Free energy of the ternary alloy on the square lattice

The infinite square lattice has a site at each integer (x,y). Bonds join sites that differ by (1,0) or (0,1). Each site holds an atom a, b or c, at equal chemical potentials. aᵢ is 1 if site i holds a, [ab]ᵢⱼ is 1 if the two sites hold one a and one b, both are otherwise 0, and so on. The Boltzmann weight has a factor (3/4)^([ab]ᵢⱼ) · (3/2)^([ac]ᵢⱼ) · (1/3)^([bc]ᵢⱼ) for each bond. Bound κ = lim Z^(1/N), where Z sums these weights on a rectangle of N sites with free boundaries. The free energy per site is −kT ln κ.

Bounds are rounded outwards (lower ones down, upper ones up), and the gaps between them come from the printed numbers.

Let λₙ and μₙ be the growth factors of Z per row on an open strip and on a cylinder, with rows of n sites. Building Z column by column instead uses a matrix S that is symmetric, because the weights are mirror symmetric. Rayleigh's principle for S, with half of a strip as trial vector, gives κ^(n−m) ≥ λₙ/λₘ for odd m < n, and tr Sⁿ gives κⁿ ≤ μₙ for even n (Calkin–Wilf).

Each growth factor is the top eigenvalue of a transfer matrix T. Rows equivalent under spatial symmetry form one class. Entry (i, j) sums the weights of all rows of class j that can follow one of class i.

Strip of 1, on a, b, c: 12T = [12 9 18; 9 12 4; 18 4 12] has the characteristic factor x³ − 36x² + 11x + 2028, so λ₁ ≈ 2.8260.
Strip of 2, on aa, ab, ac, bb, bc, cc: 1728T = [1728 1944 7776 972 1296 3888; 1296 2025 3780 1296 1008 864; 2592 1890 8424 432 720 2592; 972 1944 1296 1728 384 192; 1944 2268 3240 576 640 576; 3888 1296 7776 192 384 1728] maps (33, 17, 33, 9, 16, 31) to (496692, 256509, 491418, 135540, 242908, 468384), so 491418/33 ≤ 1728λ₂ ≤ 242908/16. Numerically, λ₂ ≈ 8.6694.
Cylinder of 2, joined both ways round, on aa, ab, ac, bb, bc, cc: 20736T = [20736 17496 139968 11664 5184 46656; 15552 18225 68040 15552 4032 10368; 31104 17010 151632 5184 2880 31104; 11664 17496 23328 20736 1536 2304; 23328 20412 58320 6912 2560 6912; 46656 11664 139968 2304 1536 20736] maps (39, 19, 40, 9, 18, 38) to (8711064, 4280931, 8881974, 2022264, 4001364, 8476272), so 8881974/40 ≤ 20736μ₂ ≤ 4280931/19. Numerically, μ₂ ≈ 10.731.

Each eigenvalue lies between a Rayleigh quotient and the largest ratio (Tv)ᵢ/vᵢ of a positive vector (Collatz–Wielandt), and what follows uses those enclosures unrounded, or the exact values. The table takes the best m, and gives the least gap so far in ln κ over the estimated entropy, Δ ≈ 0.734 per site.
n | m | κ ≥ | κ ≤ | gap/Δ | time
2 | 1 | 3.0677 | 3.2759 | 8.9% | <0.01 s
3 | 1 | 3.1251 | – | 6.4% | <0.01 s
4 | 3 | 3.1936 | 3.1972 | 0.15% | <0.01 s
5 | 3 | 3.1942 | – | 0.13% | <0.01 s
6 | 5 | 3.19482 | 3.19496 | 0.0060% | 0.01 s
7 | 5 | 3.19483 | – | 0.0055% | <0.01 s
8 | 7 | 3.1948398 | 3.1948469 | 0.00030% | 0.09 s
9 | 7 | 3.1948398 | – | 0.00030% | 0.09 s
10 | 9 | 3.19483994 | 3.19484042 | 2.0×10⁻⁵% | 0.9 s
11 | 9 | 3.19483994 | – | 2.0×10⁻⁵% | 0.7 s
12 | 11 | 3.194839941 | 3.194839977 | 1.5×10⁻⁶% | 13 s

Parity matters here: μ₃^(1/3) = 3.183 is below κ.

Altogether 1.161536989 ≤ ln κ ≤ 1.161537002. With all weights raised to the powers 1 ∓ 0.0005, μ₁₂ gives κ ≤ 3.194157457 and κ ≤ 3.195522908. As ln κ is convex in that power, chords to κ ≥ 3.194839941 bound its slope, the mean log weight per site: 0.42728 ≤ ⟨ln w⟩ ≤ 0.42750. So the entropy has 0.73403 ≤ ln κ − ⟨ln w⟩ ≤ 0.73426.